Bounds on ground-state correlations in the t–J model on the two-leg ladder at n = 1/2

Spin-½ electrons move on an infinite one-dimensional lattice with sites A and B in each cell, and the operators c are projected so that no site is doubly occupied. Each cell's bonds, with the far end's cell offset in brackets, are of two types:
  α (legs): A–A(1), B–B(1), with t = 1, J = 0.4
  β (rungs): A–B, with t = 0.7, J = 0.2
Each site has three bonds.

  H = Σ_bonds [−t T_ij + J(S_i·S_j − (1/4) n_i n_j)],

with T_ij = Σ_σ (c†_iσ c_jσ + h.c.), n_i = n_i↑ + n_i↓ and S_i the spin at i. There are n = 1/2 electrons per site, or 1 per cell, and e is the ground-state energy per site. What can be proved about ⟨n(A0) n(B0)⟩ and ⟨T(A0,A1)⟩ and about other local means, in any ground state averaged over the translations and point symmetries of H? Sites are named by position, so B1 is site B of cell 1.

Bounds and proved ranges are rounded outwards (lower ends down, upper ends up), and a tiny safety margin can shift even round values. Percentages and ratios come from the printed numbers.

Averaging also over spin rotations changes none of the means bounded here. The state's expectation values (moments) have the given density, and obey four more kinds of constraint. Minimizing and maximizing a mean over all symmetric moments that do so is a semidefinite program, whose dual certifies the range.

Positivity: ⟨O†O⟩ ≥ 0 for every O on one bond, and for all linear combinations of the following. Operators are taken from windows: those of radius 0 to 7, counted in bonds, around the site A0 hold 1, 4, 8, 12, 16, 20, 24 and 28 sites. The largest supplies c_i. That of radius 3 supplies S_i; n_i; c†_i c_j; c_i c_j; ñ_i c_j; S_i c_j; S_i S_j. Here a pair i, j is a bond; ñ_i = n_i − 2/3. Adjoints and all spin components are included. These involve 604 moments and give e ≥ −0.8245.

Energy: a ground state lies below every trial state. Uncorrelated sites, filled at random, have energy −0.03125. A Fermi sea with one fixed spin direction on each site (a net spin of 0.25 per site) gives e ≤ −0.6760. Matrix-product states of bond dimension 16, 40 and 100 give e ≤ −0.7517, −0.7611 and −0.7634. So the moments' energy is held below −0.7634.

Stationarity: ⟨[H, O]⟩ = 0 for every number-conserving O. A search among O of low degree gave no independent equations with no new moments.

Stability: the state is a ground state of H − μN for some chemical potential μ, so ⟨O†[H − μN, O]⟩ ≥ 0. This is imposed for linear combinations of one-site operators from the window of radius 3. Since μ is unknown, they have to conserve N. For Hermitian O it is the sum rule ⟨[O, [H, O]]⟩ ≥ 0:
  O = n(A0) gives 0.7⟨T(A0,B0)⟩ + 2⟨T(A0,A1)⟩ ≥ 0;
  O = Sᶻ(A0) gives 0.175⟨T(A0,B0)⟩ − (2/15)⟨S(A0)·S(B0)⟩ + 0.5⟨T(A0,A1)⟩ − (8/15)⟨S(A0)·S(A1)⟩ ≥ 0.

The table has the proved ranges as constraints are added, and then as some are weakened again.
constraints | ⟨n(A0) n(B0)⟩ | ⟨T(A0,A1)⟩ | seconds
single bonds and energy | 0.000 to 0.501 | 0.266 to 1.000 | <0.1
positivity and energy | 0.093 to 0.319 | 0.426 to 0.670 | 4
+ stationarity | 0.093 to 0.319 | 0.426 to 0.670 | 4
+ stability | 0.093 to 0.319 | 0.426 to 0.670 | 4
all four, with the mean-field ceiling −0.6760 | 0.042 to 0.377 | 0.283 to 0.671 | 4
no energy ceiling | 0.000 to 0.501 | −0.001 to 0.671 | 3
no energy ceiling and no stability | 0.000 to 0.501 | −0.671 to 0.671 | 3
For ⟨n(A0) n(B0)⟩, stationarity leaves the range as it is. With no ceiling it is 2.2 times as wide. For ⟨T(A0,A1)⟩, stationarity leaves the range as it is. With no ceiling it is 2.8 times as wide, and there stability cuts 50% of the range.

With all constraints, the proved ranges are these, beside uncertified values.
mean | bonds apart | proved range | best trial state | mean field
⟨T(A0,A1)⟩ | 1 | 0.426 to 0.670 | 0.552 | 0.596
⟨T(A0,B0)⟩ | 1 | 0.102 to 0.776 | 0.471 | 0.228
⟨T(A0,B1)⟩ | 2 | 0.002 to 0.423 | 0.288 | 0.000
⟨T(A0,A2)⟩ | 2 | −0.122 to 0.444 | 0.065 | 0.000
⟨T(A0,B2)⟩ | 3 | −0.299 to 0.193 | −0.021 | −0.209
⟨S(A0)·S(B0)⟩ | 1 | −0.221 to 0.070 | −0.130 | 0.059
⟨S(A0)·S(A1)⟩ | 1 | −0.127 to 0.039 | −0.026 | 0.040
⟨S(A0)·S(B1)⟩ | 2 | −0.217 to 0.181 | −0.078 | 0.063
⟨S(A0)·S(A2)⟩ | 2 | −0.222 to 0.205 | −0.004 | 0.063
⟨S(A0)·S(A3)⟩ | 3 | −0.242 to 0.245 | −0.009 | 0.062
⟨S(A0)·S(B2)⟩ | 3 | −0.234 to 0.235 | 0.002 | 0.060
⟨n(A0) n(B0)⟩ | 1 | 0.093 to 0.319 | 0.210 | 0.237
⟨n(A0) n(A1)⟩ | 1 | 0.101 to 0.241 | 0.178 | 0.161
⟨n(A0) n(A2)⟩ | 2 | 0.157 to 0.337 | 0.247 | 0.250
⟨n(A0) n(B1)⟩ | 2 | 0.163 to 0.334 | 0.243 | 0.250
⟨n(A0) n(B2)⟩ | 3 | 0.156 to 0.343 | 0.247 | 0.239

The sign of the spin correlation is left open for ⟨S(A0)·S(B0)⟩, ⟨S(A0)·S(A1)⟩, ⟨S(A0)·S(B1)⟩, ⟨S(A0)·S(A2)⟩, ⟨S(A0)·S(A3)⟩ and ⟨S(A0)·S(B2)⟩. The ranges exclude the mean-field value of ⟨T(A0,B1)⟩ and ⟨S(A0)·S(A1)⟩. The energy itself is known to 8.3% of the 0.7322 gained over the uncorrelated sites: −0.8245 ≤ e ≤ −0.7634.